Rydberg blockade on a king's graph with vacancies (11 atoms), at detuning Δ = 6

11 atoms sit on a square grid of spacing 1 (dots are empty):
  1  2  3  4  .
  .  5  .  .  6
  7  8  9 10 11
A radius of 1.6 blockades 16 pairs: 1–2, 1–5, 2–3, 2–5, 3–4, 3–5, 4–6, 5–7, 5–8, 5–9, 6–10, 6–11, 7–8, 8–9, 9–10, 10–11. No such pair may be doubly excited. In units of half the Rabi frequency, H = −Σ σˣᵢ − Δk on the allowed configurations, where k counts excited atoms and Δ = 6. Bound the lowest energy E₀.

Bounds, including those on Hψ/ψ, ⟨k⟩ and the cliques' levels, are rounded outwards (lower ones down, upper ones up). Widths come from the printed bounds.

Keeping the blockade only inside the cliques {1,2,5}, {3,4}, {6,10,11}, {7,8}, {9} enlarges the space, which can only lower the energy. Each clique is then a superatom whose drive grows as √size, with lowest level −(6 + √(36 + 4×3))/2 > −6.465, −(6 + √(36 + 4×2))/2 > −6.317 and −(6 + √(36 + 4×1))/2 > −6.163, so E₀ ≥ −2×6.465 − 2×6.317 − 6.163 = −31.727.

Off-diagonal elements are ≤ 0, so E₀ ≥ min Hψ/ψ for any ψ > 0 (Barta). The N(k) configurations with k excitations leave at most F(k) atoms free to be excited. Take ψ = 2.8ᵏ. Then Hψ/ψ (last column) is lowest for an excited set that leaves the most free:
k | N | such a set | its free atoms | F | −k/2.8 − 6k − 2.8F ≥
0 | 1 | {} | {1…11} | 11 | −30.8
1 | 11 | {1} | {3,4,6…11} | 8 | −28.76
2 | 39 | {1,3} | {6…11} | 6 | −29.52
3 | 53 | {1,3,7} | {6,9,10,11} | 4 | −30.28
4 | 28 | {1,3,7,9} | {6,11} | 2 | −31.03
5 | 4 | {1,3,6,7,9} | {} | 0 | −31.79
So this ψ gives E₀ ≥ −31.79. From above, ψ = 8.1ᵏ weights the rows by N×65.61ᵏ, mostly k = 4 (9.6%) and k = 5 (90.1%). The unrounded weights give ⟨k⟩ ≥ 4.898, so E₀ ≤ −(6 + 2/8.1)⟨k⟩ ≤ −30.59.

Now let ψ be any function of k. Barta gives E₀ ≥ −31.59 if every ratio r(k) = ψ(k+1)/ψ(k) has F(k)r(k) ≤ 31.59 − 6k − k/r(k−1). Rounding each down:
  r(0) = 31.59/11 → 2.871
  r(1) = (31.59 − 6 − 1/2.871)/8 → 3.155
  r(2) = (31.59 − 12 − 2/3.155)/6 → 3.159
  r(3) = (31.59 − 18 − 3/3.159)/4 → 3.16
  r(4) = (31.59 − 24 − 4/3.16)/2 → 3.162
and finally 31.59 − 30 − 5/3.162 ≈ 0.0087 ≥ 0. This is a tridiagonal eigenproblem with squared off-diagonals (k+1)F(k) = 11, 16, 18, 16, 10. Rayleigh's upper bound replaces F(k) by its mean (k+1)N(k+1)/N(k), giving 11, 2²×39/11 ≈ 14.2, 3²×53/39 ≈ 12.2, 4²×28/53 ≈ 8.45, 5²×4/28 ≈ 3.57.

Or each excited atom brings its own factor:
atoms | neighbours | factor | true occupation ≈
1 | 1: {2,5} | 3.16 | 0.83
4 | 4: {3,6} | 3.16 | 0.48
7 | 7: {5,8} | 5.82 | 0.97
11 | 11: {6,10} | 3.16 | 0.83
2 | 2: {1,3,5} | 3.16 | 0.13
3 | 3: {2,4,5} | 3.16 | 0.48
6 | 6: {4,10,11} | 3.16 | 0.13
8 | 8: {5,7,9} | 0.29 | <0.0001
9 | 9: {5,8,10} | 5.82 | 0.97
10 | 10: {6,9,11} | 0.31 | <0.0001
5 | 5: {1,2,3,7,8,9} | 0.1 | <0.0001
Of the 136 configurations, none is worse than the first of these three:
  {4,5,10} excited, none free: −18 − 1/3.16 − 1/0.1 − 1/0.31 ≥ −31.543
  {8,10} excited, {1,2,3,4} free: −12 − 1/0.29 − 1/0.31 − 4×3.16 ≥ −31.315
  {4,8,10} excited, {1,2} free: −18 − 1/3.16 − 1/0.29 − 1/0.31 − 2×3.16 ≥ −31.311
So E₀ ≥ −31.543, against −31.79 with one factor.

Barta's and Rayleigh's bounds, each optimized separately, with parameters counted after symmetry and widths relative to the 1.0646 that driving provably gains below −30:
  ψ(k), from the two tridiagonal eigenvalues (5 parameters): [−31.5832, −30.6056], 92%
  a factor per excited atom (11 parameters): [−31.2936, −31.0273], 25%
  × a function of k (15 parameters): [−31.2774, −31.0274], 23%
  × a factor per free atom (23 parameters, 0.1 s): [−31.0754, −31.0620], 1.3%
  × pair factors at distance 2 in the blockade graph (36 parameters, 0.1 s): [−31.0753, −31.0622], 1.2%
  eigenvector (all 136 configurations): [−31.0647, −31.0646]

Eigenvectors also give E₀ ≥ −29.8578 at Δ = 5.75 and −32.2748 at 6.25. By concavity in Δ, the ground state's ⟨k⟩ lies between 4(31.0646 − 29.8578) = 4.8272 and 4(32.2748 − 31.0646) = 4.8408. So a measurement finds one of the 4 maximum independent sets with probability ≥ ⟨k⟩ − 4 ≥ 0.8272 (numerically 0.84).